Lower bounds from smaller clusters, for ⁹Be K⁻ K⁻ K⁻

Four point charges move in continuous three-dimensional space, with H = Σ pᵢ²/2mᵢ + Σᵢ<ⱼ qᵢqⱼ/rᵢⱼ and ħ = 1. Particles 1 to 4 are ⁹Be, K⁻, K⁻, K⁻, with charges +4, −1, −1, −1 and masses 79.43, 4.672, 4.672, 4.672 in muon masses, so that energies are in muonic hartree. Only Coulomb forces act, and nothing decays. E is the bottom of the spectrum, at zero total momentum. No exclusion principle is imposed, as if identical particles were bosons or all had different internal states. Labels such as 12 name groups of particles. Bound E by splitting H.

Bounds are rounded outwards (lower ones down, upper ones up). Gaps, and percentages of them, come from the printed numbers.

If H is split into pieces, E is at least the sum of their ground energies. An attraction −g/r with kinetic energy νk²/2, where the momentum k is conjugate to the separation, has the ground energy −g²/(2ν). An isolated pair has ν = 1/mᵢ + 1/mⱼ:
attracting pairs | g | ν | energy alone
12, 13, 14 | 4 | 1/79.43 + 1/4.672 | −35.30

Drop the repulsions (23, 24, 34) and divide each particle's kinetic energy equally among its attractions. Rounded down, the pairs get ν₁₂ = ν₁₃ = ν₁₄ = 0.2182, so E ≥ −½[3 × 16/0.2182] ≥ −110.00. Tuning the shares was found to gain under 1%.

At zero total momentum p₁ can be eliminated, and any combination Σcₙpₙ with cⱼ − cᵢ = 1 (and c₁ = 0) is conjugate to the separation of i and j. A semidefinite program picks
k₁₂ = p₂ + 0.027p₃ + 0.027p₄, ν₁₂ = 0.226
k₁₃ = 0.027p₂ + p₃ + 0.027p₄, ν₁₃ = 0.226
k₁₄ = 0.027p₂ + 0.027p₃ + p₄, ν₁₄ = 0.226
To three decimals, Σνk² is 0.226p₂² + 0.226p₃² + 0.226p₄² + 0.025p₂·p₃ + 0.025p₂·p₄ + 0.025p₃·p₄, and twice the kinetic energy is 0.227p₂² + 0.227p₃² + 0.227p₄² + 0.025p₂·p₃ + 0.025p₂·p₄ + 0.025p₃·p₄. Unrounded, the latter minus the former is positive semidefinite. So E ≥ −½[3 × 16/0.226] ≥ −106.20.

A triple can also keep part of a repulsion. Each takes a positive part of the kinetic form, which fixes its three ν (rounded here, with their shares of the isolated values; the rest of each is spent in triples that lack that pair). Its energy is at least inf (hφ)/φ for its Hamiltonian h and any φ > 0 (Barta). Here log φ is a polynomial of 255 terms in compactified distances, and Bernstein expansions verify the infimum. With optimized shares:
123 (and likewise 124, 134): potential −2/r₁₂ − 2/r₁₃ + 1/r₂₃, with ν₁₂ = 0.1133 (50%), ν₁₃ = 0.1133 (50%), ν₂₃ = 0.1952 (46%). Its pair 12 alone would have −17.65, and the triple is above −25.563.
So E ≥ −3 × 25.563 ≥ −76.69.

From above, 200 correlated Gaussians give E ≤ −76.15, in ball arithmetic. Relative to that energy:
pieces | E ≥ | gap | seconds
pairs, equal shares | −110.00 | 44% | –
pairs, mixed momenta | −106.20 | 39% | 0.02
triples | −76.69 | 0.71% | 18
Thus −76.69 ≤ E ≤ −76.15, from the row for triples. Triples close 98% of the gap that pairs leave.

The rest is uncertified. The triples' own trial energies add up to −76.52, so up to about 31% of their gap comes from bounding them, and the rest from the splitting. With the repulsions dropped, the best triples would give about −106. In the Gaussian state the repulsion is 26.3 (23, 24, 34), or 88% of the pairs' gap of 30.05.

The relaxations' optimal ⟨1/r⟩, beside the Gaussian state's:
pairs | coupling | pairs' optimum | triples' optimum | Gaussians
12, 13, 14 | −4 | 17.7 | 15 | 14.9
23, 24, 34 | +1 | dropped | 8.5 | 8.75